Moment hierarchy for the spin-1 Heisenberg model on the anisotropic triangular lattice, J = (1, 0.6)

Spins 1 sit on the infinite anisotropic triangular lattice. Its 2D cell has one site (A), and A(0,1) is A shifted by (0,1) cells. Each cell's three bonds form two symmetry classes:
class 1, J₁ = 1: A–A(0,1), A–A(1,−1) (making a connected net)
class 2, J₂ = 0.6: A–A(1,0) (making chains)
H = Σ J Sᵢ·Sⱼ counts each bond once, with ħ = 1. Bound the ground-state energy per site, e.

Bounds and proved ranges are rounded outwards (lower ends down, upper ends up). Gaps and percentages come from the printed numbers.

Let c₁, c₂ be the means of ⟨S·S⟩ over each class. Then e = 2c₁ + 0.6 c₂. Squares give a first bound. Their four-spin terms cancel by S×S = iS, and an unbonded pair is given its extreme S·S.
Let S be A's spin, and L₁ the sum over A(0,1), A(0,−1), A(1,−1), A(−1,1) and L₂ the sum over A(1,0), A(−1,0). For U = −4.48 S − L₁ − 0.38 L₂ + iS×(L₁ + 0.38 L₂) and V = 4.48 + S·(L₁ + 0.38 L₂),
  0 ≤ U†·U + V² = 60.2112 + 23.88 S·L₁ + 9.7812 S·L₂ + 3L₁² + 2.28 L₁·L₂ + 0.4332 L₂².
On average S·L₁ = 4c₁, S·L₂ = 2c₂, L₁² ≤ 16 + 4c₂, L₁·L₂ ≤ 4 + 4c₁ and L₂² ≤ 6, so 104.64 c₁ + 31.5624 c₂ ≥ −119.9304.
Multiplying by 0.01911 gives e ≥ −2.29187 + R, with the remainder R = 0.00033 c₁ − 0.00316 c₂ (rounded away from zero). Since c₁ ≥ −2 and c₂ ≤ 1, R ≥ −0.00382. So e ≥ −2.2957.

Any state bounds e from above. These repeat a unit along the given cell vectors, perhaps with commuting or disjoint gates on top, so that interval arithmetic can evaluate them on the infinite lattice.
optimized unit | repeated by | e ≤
five unentangled spins | (2,1) (1,−2) | −1.4326
five spins with 15 commuting gates exp(−iθSᶻSᶻ), one a bond, in local axes | (2,1) (1,−2) | −1.7011
two 9-site clusters | (5,−2) (1,−4) | −1.6776
two 9-site clusters joined by six 3-site gates | (5,−2) (1,−4) | −1.7836

The matrix ⟨P†Q⟩ over any list of operators is positive semidefinite in every state. A ground state averaged over symmetries keeps its energy, so entries can be equated under translations and 4 point operations, and many vanish or coincide by spin symmetries and time reversal. Optimizing over the remaining entries, or moments, is a semidefinite program, whose dual certificate is verified in interval arithmetic. The list is centred on A, with 1 included, and reach is the sum of an operator's sites' distances from the centre, in bonds. For example, with A, A(0,1), A(1,0) as sites 0 to 2, the matrix's real part, summed over components, includes
P \ Q | S₀ | S₁ | S₂ | iS₀×S₁ | iS₀×S₂
S₀ | 2 | c₁ | c₂ | −c₁ | −c₂
S₁ | c₁ | 2 | c₁ | c₁ | 0
S₂ | c₂ | c₁ | 2 | 0 | c₂
iS₀×S₁ | −c₁ | c₁ | 0 | 4 − c₁ − ⟨(S₀·S₁)²⟩ | 2c₁ − Re⟨(S₀·S₁)(S₀·S₂)⟩
iS₀×S₂ | −c₂ | 0 | c₂ | 2c₁ − Re⟨(S₀·S₁)(S₀·S₂)⟩ | 4 − c₂ − ⟨(S₀·S₂)²⟩

rung | operators added (how many) | moments | e ≥ | relative gap to −1.7836 | uncertified c₁, c₂ | seconds
1 | Sᵢ to reach 1 (7) | 6 | −2.8667 | 61% | −1.67, 0.78 | <0.1
2 | Sᵢ to reach 4 (61) | 60 | −2.8667 | 61% | −1.67, 0.78 | <0.1
3 | Sᵢ·Sⱼ on bonds to reach 5 (72) | 188 | −2.8667 | 61% | −1.67, 0.78 | 0.1
4 | Sᵢ×Sⱼ on bonds to reach 6 (90) | 492 | −1.9202 | 7.7% | −1.07, 0.36 | 0.5
5 | rank-2 SᵢSⱼ on bonds to reach 5 (72) | 492 | −1.9202 | 7.7% | −1.07, 0.36 | 0.6
6 | products of spins two steps apart to reach 2 (63) | 998 | −1.8991 | 6.5% | −1.09, 0.45 | 2
7 | three-spin products to reach 2 (60) | 1369 | −1.8873 | 5.8% | −1.08, 0.46 | 2
8 | Sᵢ to reach 6 (127); Sᵢ·Sⱼ on bonds to reach 13 (420); Sᵢ×Sⱼ on bonds to reach 9 (210); rank-2 SᵢSⱼ on bonds to reach 12 (342); products of spins two steps apart to reach 3 (135); three-spin products to reach 3 (156) | 6449 | −1.8680 | 4.7% | −1.08, 0.49 | 210
Rank 2 is the symmetric traceless part of the tensor product, and pairs two steps apart get all three products. Three-spin products live on connected triples, as Sᵢ(Sⱼ·Sₖ) and Sᵢ·(Sⱼ×Sₖ). The levels of a four-arm star require 4c₁ ≥ −5, but rungs 1, 2 and 3 have −6.68, −6.68 and −6.68. Rung 4 has −4.28.

Starting from rung 7's −1.8873, each group of operators is either dropped or extended by one shell, and the extensions' gains were used to choose rung 8:
operators | e ≥ if dropped | next reach (how many) | moments | e ≥ if extended
Sᵢ | −1.9331 | 5 (91) | 1654 | −1.8838
Sᵢ·Sⱼ on bonds | −1.9028 | 6 (90) | 1437 | −1.8872
Sᵢ×Sⱼ on bonds | −1.9698 | 7 (132) | 1680 | −1.8808
rank-2 SᵢSⱼ on bonds | −1.8873 | 6 (90) | 1437 | −1.8873
products of spins two steps apart | −1.8971 | 3 (135) | 1692 | −1.8854
three-spin products | −1.8991 | 3 (156) | 2198 | −1.8794
Dropping Sᵢ×Sⱼ on bonds costs most, 0.0825 or 80% of that rung's gap. Of the extensions that were run, that of three-spin products gains most, 0.0079 or 7.6% of that rung's gap.

Rung 8 raises the −2.2957 worked out above to −1.8680, with a separate certificate that isn't printed. So −1.8680 ≤ e ≤ −1.7836, which is 0.3510 to 0.4354 below the unentangled state's −1.4326. Diagonalizing 10 sites with periods (3,−1) (2,−4) gives an uncertified −1.9328, which the lower bound rules out for the infinite lattice. Minimizing and maximizing a mean under rung 7 and e ≤ −1.7836 bounds it too.
symmetry-averaged mean | rung 8, uncertified | best trial state | proved range
c₁ | −1.082 | −1.133 | −1.181 to −0.802
c₂ | 0.493 | 0.803 | −0.297 to 0.943
S·S on A–A(1,1) (2 steps) | −0.120 | not run | −0.919 to 0.769
S·S on A–A(1,−2) (2 steps) | 0.862 | not run | 0.508 to 0.995
S·S on A–A(2,1) (3 steps) | 0.345 | not run | ≥ −1.033
S·S on A–A(1,2) (3 steps) | −0.149 | not run | −1.096 to 0.955
S·S on A–A(2,2) (4 steps) | −0.442 | not run | not run

At other values of J₂, rung 7 and a state with commuting gates, its repeating unit and angles chosen afresh for each row, give these bounds, beside the rung's uncertified means:
J₂ | e ≥ | e ≤ | relative gap | c₁ | c₂ | S·S on A–A(1,1)
0 | −2.3607 | −2.2649 | 4.2% | −1.18 | 0.90 | −0.82
0.2 | −2.1849 | −2.0790 | 5.1% | −1.18 | 0.86 | −0.75
0.4 | −2.0196 | −1.8946 | 6.6% | −1.17 | 0.78 | −0.62
0.8 | −1.8492 | −1.6404 | 13% | −0.88 | −0.10 | 0.57
1 | −1.9272 | −1.7544 | 9.8% | −0.64 | −0.64 | 0.80
1.4 | −2.3013 | −1.9982 | 15% | −0.36 | −1.13 | 0.65